Three charges in a plane, odd under reflection: a moment bootstrap for the energy, and which identities to add

Particles 1, 2 and 3 move in the xy plane with masses 1, 10 and 0.5 and charges −1, −1 and 1.5, and their centre of mass is at rest. The distances of 1 and 2 from 3 are a and b, and from each other u. Throughout, ∇² stands for Σ∇ᵢ²/mᵢ and ∇f·∇g for Σ∇ᵢf·∇ᵢg/mᵢ, summed over the moving particles. E is the lowest level with orbital angular momentum 0 whose spatial wave function is odd under y → −y. In units with ħ = 1, in which the Coulomb energy of unit charges at unit distance is 1,
  H = −∇²/2 + V, with V = −3/(2a) − 3/(2b) + 1/u.
A large variational calculation gives E ≈ −0.28114 (computed), and the continuum for this symmetry starts at −5/21 (the symmetry rules out s orbitals). The task is to prove a lower bound without a basis set.

The configurations are |a − b| ≤ u ≤ a + b. The cosines of the triangle's angles at 1, 2 and 3 are c₁ = (a² + u² − b²)/(2au), c₂ = (b² + u² − a²)/(2bu) and c = (a² + b² − u²)/(2ab). The Cartesian coordinates x₁, y₁, x₂, y₂ are measured from 3. The lowest state is unique and has no nodes beyond those that its symmetry forces, so it is χ times a function of a, b and u, where χ = x₁y₂ − y₁x₂. As ∇²χ = 0, ∇²(χf) = χΔf, where Δf = ∇²f + 2∇χ·∇f/χ. Then
  |∇a|² = 3, |∇b|² = 21/10, |∇u|² = 11/10, ∇a·∇b = 2c, ∇a·∇u = c₁, ∇b·∇u = c₂/10, Δa = 9/a, Δb = 63/(10b), Δu = 33/(10u).

Let ψ be the lowest state, ⟨X⟩ the mean of X with weight |ψ|², and g = ∇ ln(ψ/χ). For any function f, ⟨f(H − E)⟩ = 0, which after integrating by parts reads
  ⟨f|g|²/2 + f(V − E) − Δf/4⟩ = 0.
For any vector field Y, integrating by parts gives
  ⟨Y·g + div Y/2⟩ = 0,
where div includes the weight |χ|², so that div(h∇v) = ∇h·∇v + hΔv. Here Y and ∇f must stay bounded near the charges, have no jumps, and grow at most like a power, so that no boundary term is left. The bootstrap keeps a few of these identities, forgets that they come from a wave function, and allows any probability distribution of the configuration and of g that satisfies them. The bound is the lowest energy of any allowed distribution. An identity that this distribution already satisfies can't improve it alone. One that it violates may not either, if other distributions tie with it. To prove a bound, add the identities with multipliers, so that f and Y become sums, and κ multiplies the virial theorem, ⟨|g|²/2 − V′/2⟩ = 0, where V′ is the derivative of V with respect to a dilation, which multiplies each term by its degree in length. Completing the square in g gives
  ⟨f(V − E) − κV′/2 − Δf/4 + div Y/2 − |Y|²/(2(f + κ))⟩ ≤ 0, provided that f ≥ 0 and f + κ ≥ 0.
So if the function in these brackets is nowhere negative with E₀ in place of E, then (E − E₀)⟨f⟩ ≥ 0, and E ≥ E₀. “Proved” means that this was verified rigorously for all configurations by Bernstein subdivision. Proved bounds are rounded down, and the gaps and their percentages come from the bounds and E as printed. Limits are for ε → 0⁺, and a vanishing probability can still add to a mean that is large there. The distributions are rounded, so they meet even the kept identities only to within about 3% of their terms.

Each round scans a list of 30 simple identities for single additions, taking each f with its matching Y. It also looks for groups, by adding all the identities up to some degree and, if they gain, dropping the least useful in turn. It sets aside additions that gain too little, are numerically doubtful, or would bring more than 8 new identities or 20 in all. Of the rest it keeps the one with the largest estimate of ln(old gap/new gap)/(n + 1), even if another has a better bound. Here n is the number of identities added, and the gap is to the computed E. Any other additions shown are picked afterwards, and only if their bounds are worse and don't nearly tie. The tests on the distributions also come afterwards, and play no part in the choice.

Start with (1), (2) and (3):
  (1) f = 1: ⟨|g|²⟩/2 − 3⟨1/a⟩/2 − 3⟨1/b⟩/2 + ⟨1/u⟩ − E = 0.
  (2) Y = ∇a: ⟨∇a·g⟩ + 9⟨1/a⟩/2 = 0.
  (3) Y = ∇b: ⟨∇b·g⟩ + 63⟨1/b⟩/20 = 0.
With f = 1 and Y = 0.334∇a + 0.477∇b, E ≥ −0.73 is proved, which leaves a gap of 0.45 to the computed E.
The allowed distribution with the lowest energy is about this one (computed), which no wave function has:
  probability 1 at a = 1/ε + 5, b = 5, u = 1/ε (particle 1 far away, in line on the same side of 3), with g = −0.334∇a − 0.477∇b
  probability 0.43ε at a = ε, b = 5 + ε, u = 5 (particle 1 at 3, in line on the same side of 3), with g = −0.334∇a − 0.477∇b
  probability 0.33ε at a = 5 + ε, b = ε, u = 5 (particle 2 at 3, in line on the same side of 3), with g = −0.334∇a − 0.477∇b

Round 1. Some of the candidate identities, tested on this distribution with E = −0.73:
  (4) The virial theorem, from ⟨[H, G]⟩ = 0 for the generator G of dilations: ⟨|g|²⟩/2 − 3⟨1/a⟩/4 − 3⟨1/b⟩/4 + ⟨1/u⟩/2 = 0.
    Here the left side is 0.725 − 0.323 − 0.398 + 0 ≈ 0.004.
  (5) f = u: ⟨u|g|²⟩/2 − 33⟨1/u⟩/40 + 1 − 3⟨u/a⟩/2 − 3⟨u/b⟩/2 − E⟨u⟩ = 0.
    Here the left side tends to +∞.
  (6) Y = u∇b: ⟨u∇b·g⟩ + 63⟨u/b⟩/20 + ⟨c₂⟩/20 = 0.
    Here the left side tends to −∞.
  (7) Y = u∇u: ⟨u∇u·g⟩ + 11/5 = 0.
    Here the left side tends to −∞.
  (8) Y = b∇a: ⟨b∇a·g⟩ + 9⟨b/a⟩/2 + ⟨c⟩ = 0.
    Here the left side is −9.78 + 9.68 + 1.00 ≈ 0.90.
  (9) Y = b∇b: ⟨b∇b·g⟩ + 21/5 = 0.
    Here the left side is −8.35 + 4.20 ≈ −4.15.
  (10) f = a: ⟨a|g|²⟩/2 − 9⟨1/a⟩/4 − 3/2 − 3⟨a/b⟩/2 + ⟨a/u⟩ − E⟨a⟩ = 0.
    Here the left side tends to +∞.
  (11) Y = a∇b: ⟨a∇b·g⟩ + 63⟨a/b⟩/20 + ⟨c⟩ = 0.
    Here the left side tends to −∞.
  (12) Y = a∇a: ⟨a∇a·g⟩ + 6 = 0.
    Here the left side tends to −∞.
Adding identities to those kept so far would give (computed):
  (4): no gain (meaning under about 1% of what is left to gain)
  (5), (6), (7), (8), (9), (10) and (11): E ≥ −0.32
  (10), (11) and (12): no gain
Keep (5), (6), (7), (8), (9), (10) and (11). Leaving one of them out would give, for example (computed):
  (5), (6), (7), (8), (9) and (10) alone: E ≥ −0.35
  (5), (6), (7), (8), (10) and (11) alone: E ≥ −0.44
With f = 1 + 0.44a + 0.5u and Y = (0.68 + 0.18b)∇a + (0.7 + 0.2a − 0.17b + 0.26u)∇b + 0.18u∇u, E ≥ −0.318 is proved, which leaves a gap of 0.037.
The allowed distribution with the lowest energy is about this one (computed), which no wave function has:
  probability 0.61 at a = 2.81, b = 4.83, u = 5.76 (94° apart as seen from 3), with g = −0.303∇a − 0.379∇b − 0.203∇u
  probability 0.39 at a = 9.09, b = 2.25, u = 6.84 (in line on the same side of 3), with g = −0.13∇a − 0.465∇b − 0.146∇u
  probability 0.81ε² at a = 1/ε², b = 1/ε² + 1/ε, u = 1/ε (both far away, in line on the same side of 3), with g = −0.409∇a − 0.068∇b
  probability 0.14ε² at a = 1.4/ε, b = 1/ε² + 1/ε, u = 1/ε² + 0.4/ε (both far away, 65° apart as seen from 3), with g = −0.36∇a − 0.18∇b − 0.36∇u
  probability 0.054ε² at a = 1/ε, b = 1/ε², u = 1/ε² + 1/ε (both far away, in line on opposite sides of 3), with g = −0.36∇a − 0.18∇b − 0.36∇u

Round 2. Some of the candidate identities, tested on this distribution with E = −0.318:
  (13) Y = ∇u: ⟨∇u·g⟩ + 33⟨1/u⟩/20 = 0.
    Here the left side is −0.353 + 0.269 ≈ −0.084.
  (14) Y = u∇a: ⟨u∇a·g⟩ + 9⟨u/a⟩/2 + ⟨c₁⟩/2 = 0.
    Here the left side is −7.51 + 6.95 + 0.36 ≈ −0.20.
  (12) as above.
    Here the left side is −7.96 + 6.00 ≈ −1.96.
  (4) as above.
    Here the left side is 0.359 − 0.195 − 0.225 + 0.081 ≈ 0.020.
Adding identities to those kept so far would give (computed):
  (12), (13) and (14): E ≥ −0.298
  (4): E ≥ −0.315
  (13): E ≥ −0.314
Keep (12), (13) and (14). Leaving one of them out would give, for example (computed):
  (13) and (14) alone: E ≥ −0.313
  (12) and (13) alone: E ≥ −0.306
With f = 1 + 0.11a + 0.437u and Y = (0.444 − 0.07a + 0.078b + 0.072u)∇a + (0.55 + 0.12a − 0.07b + 0.141u)∇b + (0.16u − 0.38)∇u, E ≥ −0.2984 is proved, which leaves a gap of 0.017.

Round 3. Some of the candidate identities:
  (15) f = u²: ⟨u²|g|²⟩/2 − 11/5 − 3⟨u²/a⟩/2 − 3⟨u²/b⟩/2 + ⟨u⟩ − E⟨u²⟩ = 0.
  (16) Y = u²∇a: ⟨u²∇a·g⟩ + 9⟨u²/a⟩/2 + ⟨uc₁⟩ = 0.
  (17) f = au: ⟨au|g|²⟩/2 − 33⟨a/u⟩/40 − 9⟨u/a⟩/4 + ⟨a⟩ − 3⟨au/b⟩/2 − 3⟨u⟩/2 − ⟨c₁⟩/2 − E⟨au⟩ = 0.
  (18) Y = au∇a: ⟨au∇a·g⟩ + 6⟨u⟩ + ⟨ac₁⟩/2 = 0.
  (19) f = a²: ⟨a²|g|²⟩/2 − 6 − 3⟨a²/b⟩/2 + ⟨a²/u⟩ − 3⟨a⟩/2 − E⟨a²⟩ = 0.
  (20) Y = a²∇b: ⟨a²∇b·g⟩ + 63⟨a²/b⟩/20 + 2⟨ac⟩ = 0.
  (21) Y = a∇u: ⟨a∇u·g⟩ + 33⟨a/u⟩/20 + ⟨c₁⟩/2 = 0.
  (22) Y = a²∇a: ⟨a²∇a·g⟩ + 15⟨a⟩/2 = 0.
  (23) Y = u²∇b: ⟨u²∇b·g⟩ + 63⟨u²/b⟩/20 + ⟨uc₂⟩/10 = 0.
  (24) Y = au∇b: ⟨au∇b·g⟩ + 63⟨au/b⟩/20 + ⟨ac₂⟩/20 + ⟨uc⟩ = 0.
Adding identities to those kept so far would give (computed):
  (4): E ≥ −0.2975
  (21): E ≥ −0.2973
  (15), (16), (17), (18), (19), (20) and (22): E ≥ −0.2899
  (15), (16) and (23): no gain
  (17), (18) and (24): E ≥ −0.2959
Keep (15), (16), (17), (18), (19), (20) and (22). Leaving one of them out would give, for example (computed):
  (15), (16), (17), (18), (19) and (20) alone: E ≥ −0.2927
  (15), (16), (17), (19), (20) and (22) alone: E ≥ −0.2937
With f = 1 + 0.062a + 0.248u + 0.015a² − 0.014au + 0.0053u² and Y = (0.406 − 0.024a + 0.055b + 0.015u + 0.004a² − 0.006au + 0.00226u²)∇a + (0.477 + 0.09a − 0.043b + 0.0638u + 0.003a²)∇b + (0.13u − 0.4)∇u, E ≥ −0.2903 is proved, which leaves a gap of 0.0092.

With 20 identities, the gap is 2.0% of the first one, and 21% of the binding energy.